Random isotopes in a harmonic triangular lattice: the zero-point energy

Atoms of mass 1 on the infinite triangular lattice have one displacement x each. A site has 6 neighbours. A bond costs ½K(x_i − x_j)², with K = 1. Independently, with probability 1/5, each atom has its mass multiplied by 1/4.
Bound the quantum ground-state energy per atom, e, with ħ = 1.

Bounds and ranges, including those in percent, are rounded outwards (lower ends down, upper ends up). Gaps and other percentages come from the printed bounds.

Let ξ = 1 or 4 be the factor on an atom's inverse mass, so that ξ_k = ⟨ξᵏ⟩ = 1.6, 4, 13.6, 52, 205.6. With D the force-constant matrix in mass-weighted coordinates, e = ½ tr √D per atom. This is 1.18522 to 1.18525 if every ξ = 1, and 2.37044 to 2.37049 if every ξ = 4. It is jointly concave in the ξ's and, as a trace norm, jointly convex in their square roots. By Jensen's inequality, the uniform crystal with ξ = 1.6 gives e ≤ 1.4993, and that with ξ = 1.44 = ⟨√ξ⟩² gives e ≥ 1.4222. The latter is also the energy of two pure domains, up to rounding.

At most μ₀ = 1 mode per atom can have ω > 0. The moments μ_k = tr Dᵏ per atom are sums over closed walks on the atoms. Staying has the weight 6/m, and stepping along a bond −K/m. Using one atom j times brings a factor ξ_j:
μ₁ = 6ξ₁ = 9.6
μ₂ = 36ξ₂ + 6ξ₁² = 159.36
μ₃ = 216ξ₃ + 108ξ₁ξ₂ − 12ξ₁³ = 3579.648
μ₄ = 1296ξ₄ + 864ξ₁ξ₃ + 438ξ₂² − 228ξ₁²ξ₂ + 24ξ₁⁴ = 91023.2064
μ₅ = 7776ξ₅ + 6480ξ₁ξ₄ + 6660ξ₂ξ₃ − 1260ξ₁²ξ₃ − 1320ξ₁ξ₂² + 480ξ₁³ξ₂ − 60ξ₁⁵ = 2429760.6144

Now 2e sums ω over the modes, and μ_k sums ω²ᵏ. By Hölder's inequality, e ≤ ½√(μ₀μ₁) ≤ 1.5492 and e ≥ ½√(μ₁³/μ₂) ≥ 1.1781. Polynomials that are nonnegative for ω ≥ 0 and have no odd power beyond ω, summed over the modes, do better:
(ω − 2)²(ω − 5)²(ω² + 14ω + 59) = ω⁶ − 68ω⁴ + 2211ω² − 6860ω + 5900 ≥ 0, so 13720e ≤ 5900μ₀ + 2211μ₁ − 68μ₂ + μ₃, or e ≤ 1.4482.
ω(ω − 3)²(ω − 5)²(79ω³ + 1264ω² + 7201ω + 15360) = 79ω⁸ − 5597ω⁶ + 145549ω⁴ − 2066175ω² + 3456000ω ≥ 0, so 6912000e ≥ 2066175μ₁ − 145549μ₂ + 5597μ₃ − 79μ₄, or e ≥ 1.3722.

Such polynomials with n double roots need the moments up to μ_2n, and the best roots are Gauss nodes. The moments are exact, from an expansion in the fluctuations of ξ with the listed number of terms.
n | μ_2n/μ_(2n−1) | terms | e ≥ | e ≤ | gap/upper bound | seconds from n − 1 to n
2 | 25.4 | 188 | 1.382 | 1.445 | 4.4% | 0.002
3 | 27.3 | 1410 | 1.402 | 1.434 | 2.2% | 0.004
4 | 28.1 | 9390 | 1.4143 | 1.4282 | 0.97% | 0.02
5 | 28.6 | 59380 | 1.4189 | 1.4270 | 0.57% | 0.2
6 | 29.1 | 365500 | 1.4207 | 1.4260 | 0.37% | 0.9
7 | 29.4 | 2212922 | 1.4223 | 1.4257 | 0.24% | 9
In all, 1.4223 ≤ e ≤ 1.4257.

The random mixture lies 0.0001% to 0.2416% above two pure domains, so zero-point motion strictly favours demixing. At other probabilities, with n = 6 or the domains for the lower bound:
probability | μ₁ | μ₂ | e ≥ | e ≤ | excess over domains
0.1 | 7.8 | 100.14 | 1.30374 (domains) | 1.30625 | at most 0.20%
0.25 | 10.5 | 189.375 | 1.4815 (domains) | 1.4858 | at most 0.29%
0.5 | 15 | 343.5 | 1.7785 | 1.7833 | 0.03% to 0.31%
0.75 | 19.5 | 504.375 | 2.0746 | 2.0784 | 0.02% to 0.21%
0.9 | 22.2 | 604.14 | 2.25191 (domains) | 2.25431 | at most 0.11%